Stretching zero-point energy of 2,2-dichlorooxetane

Consider the 4 bonds to hydrogen of 2,2-dichlorooxetane (SMILES ClC1(Cl)CCO1), leaving out all other motion: 1 and 2 are C–H (1.101 Å, a = 1.95 Å⁻¹); 3 and 4 are C–H (1.097 Å, a = 1.93 Å⁻¹). With Δrᵢ a bond's extension and aᵢ its Morse parameter, let xᵢ = aᵢΔrᵢ ∈ ℝ, pᵢ = −i∂/∂xᵢ and yᵢ = 1 − exp(−xᵢ). Wilson's kinetic matrix and B3LYP/def2-SVP force constants, rounded and without couplings under 0.4%, give symmetric matrices g and f. In cm⁻¹, H = p·gp + y·fy, with

p·gp = 68.9(p₁² + p₂²) + 67.5(p₃² + p₄²) − 3.7(p₁p₂ + p₃p₄),
y·fy = 34900(y₁² + y₂²) + 36800(y₃² + y₄²) + 580y₁y₂.

Bound its lowest eigenvalue E. All claims are about this model, not about experiment.

Bounds, including any figure marked "at least", are rounded outwards (lower ones down, upper ones up); within lower bounds, ε and d·η/2 are rounded up, and the bonds' energies down, while the full N is shrunk slightly. The percentages below come from the printed numbers.

Uncoupled, each bond would be a Morse oscillator with energy √(gᵢᵢfᵢᵢ) − gᵢᵢ/4, in all 2·1533.4555 + 2·1559.1961 = 6185.3032. Since |2gᵢⱼpᵢpⱼ| ≤ ε(gᵢᵢpᵢ² + gⱼⱼpⱼ²) for ε = |gᵢⱼ|/√(gᵢᵢgⱼⱼ), and likewise for f, paying for the cross terms leaves the shares (0.973, 0.973, 0.972, 0.972) of the gᵢᵢ and (0.991, 0.991, 1, 1) of the fᵢᵢ. So E ≥ 2·1505.94 + 2·1537.44 = 6086.76, and with one quantum in bond 1 the next level is at least 8998.09.

Completing a square with any vector field F(x) gives p·gp ≥ div F − F·g⁻¹F. Take F = N(y − η) for a matrix N with diagonal d, so that div F = Σdᵢ(1 − yᵢ), and put η = f⁻¹d/2. What remains is a quadratic form, and

E ≥ tr N − d·η/2 whenever f − Nᵀg⁻¹N ⪰ 0.

For N = diag(1536, 1536, 1554.3, 1554.3) that matrix has the pivots 633, 5.76, 983, 2.18, and E ≥ 6180.6 − 66.35. The choice N = √(gf) makes the matrix vanish. Its trace is half the sum of the harmonic frequencies 3072.1, 3108.6, 3129.6, 3195.0, which before their rounding is at least 6252.7277. It has d = (1550.44, 1550.44, 1575.92, 1575.92) and η = (0.0220, 0.0220, 0.0214, 0.0214), whose unrounded values give d·η/2 ≤ 67.8992. A rounded version that passes the test exactly is N = [1550.43, −14.38, 0, 0; −14.38, 1550.43, 0, 0; 0, 0, 1575.92, −21.6; 0, 0, −21.6, 1575.92], which gives 6184.801.

From above, take the product of exp(−bᵢ(1 − mᵢ)xᵢ + bᵢyᵢ), with b = (22.51, 22.51, 23.35, 23.35) and means ⟨y⟩ = m = (0.022, 0.022, 0.0214, 0.0214). Its energy is 3059.214 (kinetic) + 3058.603 (variances) + 67.770 (m·fm). Ritz's method multiplies it by polynomials in y. Each distance below is to the best opposite bound, 6184.834243 or 6184.834245, relative to the anharmonic correction 67.8992.

method | bound | distance | time
N diagonal | ≥ 6114.25 | 104% | 20 ms
N on bonds that meet (8 entries) | ≥ 6184.8285 | 0.0085% | 20 ms
N full (16 entries) | ≥ 6184.8285 | 0.0085% | 4 ms
degree 0 (1 function) | ≤ 6185.59 | 1.1% | 30 ms
degree 2 (15 functions) | ≤ 6184.846 | 0.017% | 30 ms
degree 4 (70 functions) | ≤ 6184.834255 | 1.8×10⁻⁵% | 30 ms
degree 6 (210 functions) | ≤ 6184.834245 | 2.9×10⁻⁶% | 50 ms

Temple's inequality, with the variance 0.0008406 at degree 6 and the next level's bound 8998.09, gives E ≥ 6184.834243. That beats the full N. So 6184.834243 ≤ E ≤ 6184.834245 for 2,2-dichlorooxetane, and the uncoupled value is too high by at least 0.46.

Forcing some entries of N to zero, and maximizing its trace again, shows what the 4 kinds of pair with the largest |NᵢⱼNⱼᵢ| are worth; the loss is the fall in the lower bound. Couplings are relative to the geometric mean of the diagonal, and the correlation of the y's is the Ritz state's.

pairs | bonds | in g | in f | correlation | loss
(3,4) | C–H, C–H | −0.027 | 0 | −0.014 | 42
(1,2) | C–H, C–H | −0.027 | 0.008 | −0.017 | 28
(1,3) (2,4) | C–H, C–H | 0 | 0 | 0.000 | <0.3
(1,4) (2,3) | C–H, C–H | 0 | 0 | 0.000 | <0.3

For other masses, recalculate the full N, and the Ritz value at degree 6 with b and m adapted to the new g. A deuteron on bond 1 makes g₁₁ = 37.12 and 5780.0320 ≤ E ≤ 5780.0384. A deuteron on bond 3 makes g₃₃ = 36.37 and 5773.2721 ≤ E ≤ 5773.2786. In this model deuterium therefore prefers bond 3 (C–H), by at least 6.7 cm⁻¹.

Gaps and ratios use the printed bounds unless stated. Intermediate decimals and uncertified values are each rounded from full precision. The final lower bound is from Temple's inequality. The rounded N that is printed proves less.